7 + 4 unequal charges on the sphere S³ with the Yukawa repulsion exp(−2r)/r

11 classical particles lie on the unit sphere in ℝ⁴: 7 of kind A with charge q = 1 and 4 of kind B with charge q = 2. A pair at chord distance r has the energy qq′ times exp(−2r)/r. Enclose the lowest total energy E₀.

Bounds are rounded outwards (lower ones down, upper ones up). Unless stated otherwise, gaps come from the printed bounds, and shares of the gap are rounded so that they add up.

Write exp(−2r)/r as f(t), with t = x·y = 1 − r²/2. The zonal polynomials of S³ are P₁ = t, P₂ = (4t² − 1)/3, P₃ = 2t³ − t, P₄ = (16t⁴ − 12t² + 1)/5, … By the addition theorem, Σ_ij z_i z_j P_k(t_ij) ≥ 0 for any weights z.

First take z = q. Then any h = Σ c_k P_k ≤ f with c₁, c₂, … ≥ 0 gives E₀ ≥ [225c₀ − 23h(1)]/2, as Σq = 15 and Σq² = 23. That is the Delsarte–Yudin problem for M = 225/23 ≈ 9.783 equal particles. If their low multipoles vanished, a particle's partners would have Σ t^j = M⟨t^j⟩ − 1, with the uniform average ⟨t^j⟩, that is −1, 1.4457, −1, 0.2228, … The best h of degree m touches f at the nodes t of their Gauss or Radau rule, with weights w, and proves 11.5 Σ w f. The table uses the unrounded t and w.
m | t (w) | f(t) | lower bound
1 | −0.114 (8.78) | 0.03386 | 3.41
2 | −1 (1.42), 0.057 (7.36) | 0.009158, 0.04673 | 4.105
3 | −0.751 (2.39), 0.124 (6.4) | 0.01265, 0.05353 | 4.284

A single h touches f at the same t for all pairs, whatever their charges. Instead give pairs of the kinds a and b their own h_ab = c_ab + Σ G_k[a, b] P_k ≤ f. If the matrices G_k are positive semidefinite, each multipole term T_k = ½ Σ_ij q_i q_j G_k[a_i, a_j] P_k(t_ij) is nonnegative, and E is a constant plus Σ_pairs qq′(f − h_ab) + Σ T_k. A certificate of degree 3, checked in interval arithmetic, is
h_AA = 0.07255 + 0.1332 P₁ + 0.1046 P₂ + 0.0448 P₃
h_AB = 0.06614 + 0.1097 P₁ + 0.0745 P₂ + 0.0243 P₃
h_BB = 0.05942 + 0.0904 P₁ + 0.0531 P₂ + 0.0132 P₃
The G_k pass an exact positivity test, with determinants 7.2×10⁻⁶, 4.0×10⁻⁶, 8.7×10⁻⁷. The constant is qq′c_ab for each pair, less ½q² Σ_k G_k[a, a] for each particle:
E₀ ≥ 21 × 0.07255 + 56 × 0.06614 + 24 × 0.05942 − 3.5 × 0.2826 − 8 × 0.1567 = 4.41077.

Semidefinite programs give the best certificates. The middle columns are the dual optimum's nearest shell with at least 0.05 partners, as t (partners), and are uncertified.
degree | A around A | A around B | B around B | lower bound | seconds
1 | −0.042 (6) | −0.11 (7) | −0.182 (3) | 3.44 | 0.04
2 | 0.174 (5.4) | 0.062 (5.29) | −0.061 (3) | 4.160 | 0.08
3 | 0.325 (3.14) | 0.134 (5.7) | −0.06 (2.13) | 4.4125 | 0.1
4 | 0.325 (3.14) | 0.134 (5.7) | −0.06 (2.13) | 4.4125 | 0.1
7 | 0.325 (3.14) | 0.134 (5.7) | −0.06 (2.13) | 4.4125 | 0.2
14 | 0.325 (3.14) | 0.134 (5.7) | −0.06 (2.13) | 4.4125 | 0.4

The best of 800 numerical descents has its nearest pairs in these ranges (up to four in a row).
pairs | t (partners) | energy of all such pairs
A around A | 0.42 to 0.41 (0.86), 0.35 (0.29), 0.28 to 0.25 (2), −0.27 (0.57) | 1.103265
A around B | 0.31 (0.5), 0.23 to 0.05 (4), −0.02 (1), −0.74 (0.5) | 2.648210
B around B | −0.1 (2), −0.18 (0.5), −0.85 (0.5) | 0.715934
So 4.4125 ≤ E₀ ≤ 4.4675. Relative to the upper bound, the gap is 4.1% with a single h of degree 3, and with matrices 23% at degree 1, 6.9% at 2, 1.2% at 3, 1.2% at 4, 1.2% at 7 and 1.2% at 14.

From unrounded values, the last gap comes from f − h on AB pairs (43%), f − h on AA pairs (29%), T₂ (20%), T₃ (5%) and other terms, each no larger (3% in all). In the degree-14 certificate, the top eigenvectors of G₁, G₂, …, times the charges, weight a B 1.65, 1.43, 1.09 times as much as an A, against the charge ratio 2.